Rabi model: second level of a sector

A doublet (σz = ±1, σ₊ = σ₋† = |↑⟩⟨↓|) couples to an untruncated oscillator a. In units of a's quantum,
H = a†a + 1.5σz + 0.2(a + a†)(σ₊ + σ₋).
Enclose the second-lowest eigenvalue E among the states that H connects to |0,↓⟩ (no quanta).

Bounds are rounded outwards (lower ones down, upper ones up). Gaps and percentage errors come from the printed numbers.

aσ₊ annihilates |0,↓⟩, and a†σ₊ and a†σ₋ alternately generate |0,↓⟩, |1,↑⟩, |2,↓⟩, |3,↑⟩, |4,↓⟩, …. In this chain d(n) = ⟨n|H|n⟩ and β(n) = ⟨n−1|H|n⟩², counting sites from 0.
|2j,↓⟩: d(2j) = 2j − 1.5, β(2j) = 0.04(2j).
|2j+1,↑⟩: d(2j+1) = (2j+1) + 1.5 = 2j + 2.5, β(2j+1) = 0.04(2j+1).
Thus d = −1.5, 2.5, 0.5, 4.5, 2.5, 6.5, 4.5, 8.5, … and β = 0, 0.04, 0.08, 0.12, 0.16, 0.2, 0.24, 0.28, ….

For any weight q > 0, a link can lower the energy by at most qψ(n)² + (β/q)ψ(n−1)², by a completed square. So H ≥ diag R, with R(n) = d(n) − q(n) − β(n+1)/q(n+1) and q(0) = 0. For the tail, q(2j) = 0.5(2j) and q(2j+1) = 0.8(2j+1) give
R(2j) = 2j − 1.5 − 0.5(2j) − 0.05 = j − 1.55,
R(2j+1) = 2j + 2.5 − 0.8(2j+1) − 0.08 = 0.4j + 1.62.
Beyond site 4, R(n) ≥ R(6) = 1.45 ≥ x = 0.43, so there the pivots of H − x, eliminated inwards by p(n) = d(n) − x − β(n+1)/p(n+1), are at least q(n). From q(5) = 4, rounding down:
p(4): 2.07 − 0.2/4 → 2.02
p(3): 4.07 − 0.16/2.02 → 3.99
p(2): 0.07 − 0.12/3.99 → 0.039
p(1): 2.07 − 0.08/0.039 → 0.018
p(0): −1.93 − 0.04/0.018 → −4.153
With one negative pivot, Sylvester's law of inertia allows at most one level below x, so E ≥ 0.43.

Cutting the chain after site 4 can only raise each level (Ritz). At x = 0.432, rounding up:
p(4): 2.068 → 2.068
p(3): 4.068 − 0.16/2.068 → 3.991
p(2): 0.068 − 0.12/3.991 → 0.038
p(1): 2.068 − 0.08/0.038 → −0.037
p(0): −1.932 + 0.04/0.037 → −0.85
Two are negative, so E < 0.432.

Likewise, with more digits and enough sites to converge, for levels 1 to 3:
level | uncoupled | lower | upper
1 | −1.5 | −1.5101 | −1.5100
2 | 0.5 | 0.4316 | 0.4317
3 | 2.5 | 2.3764 | 2.3765
Levels 1 and 2 stay at least 1.94 apart.

Levels 1 to 3 have the mean spacing D ≈ 1.94. Each row is a separate certificate, whose pivots keep more digits than the worked ones.
last site kept | lower (pivots) | upper (chain cut there) | gap/D | time
1 | −0.55 (tail) | 2.51 | 1.6 | 2 ms
2 | 0.412 | 0.462 | 0.026 | 3 ms
3 | 0.43161 | 0.43220 | 3.0e-4 | 3 ms
4 | 0.431623 | 0.431638 | 7.7e-6 | 3 ms
5 | 0.43162852 | 0.43162865 | 6.7e-8 | 3 ms
6 | 0.4316285522 | 0.4316285534 | 6.2e-10 | 3 ms
(tail): set by the least R further out.

The uncertified eigenvector's largest weight is 97% on |2,↓⟩, with ⟨a†a⟩ ≈ 1.99 and ⟨σz⟩ ≈ −0.950. Second-order perturbation theory about site 2 gives 0.5 − 0.08/2 − 0.12/4 ≈ 0.4300, which is too low by 0.084% of D.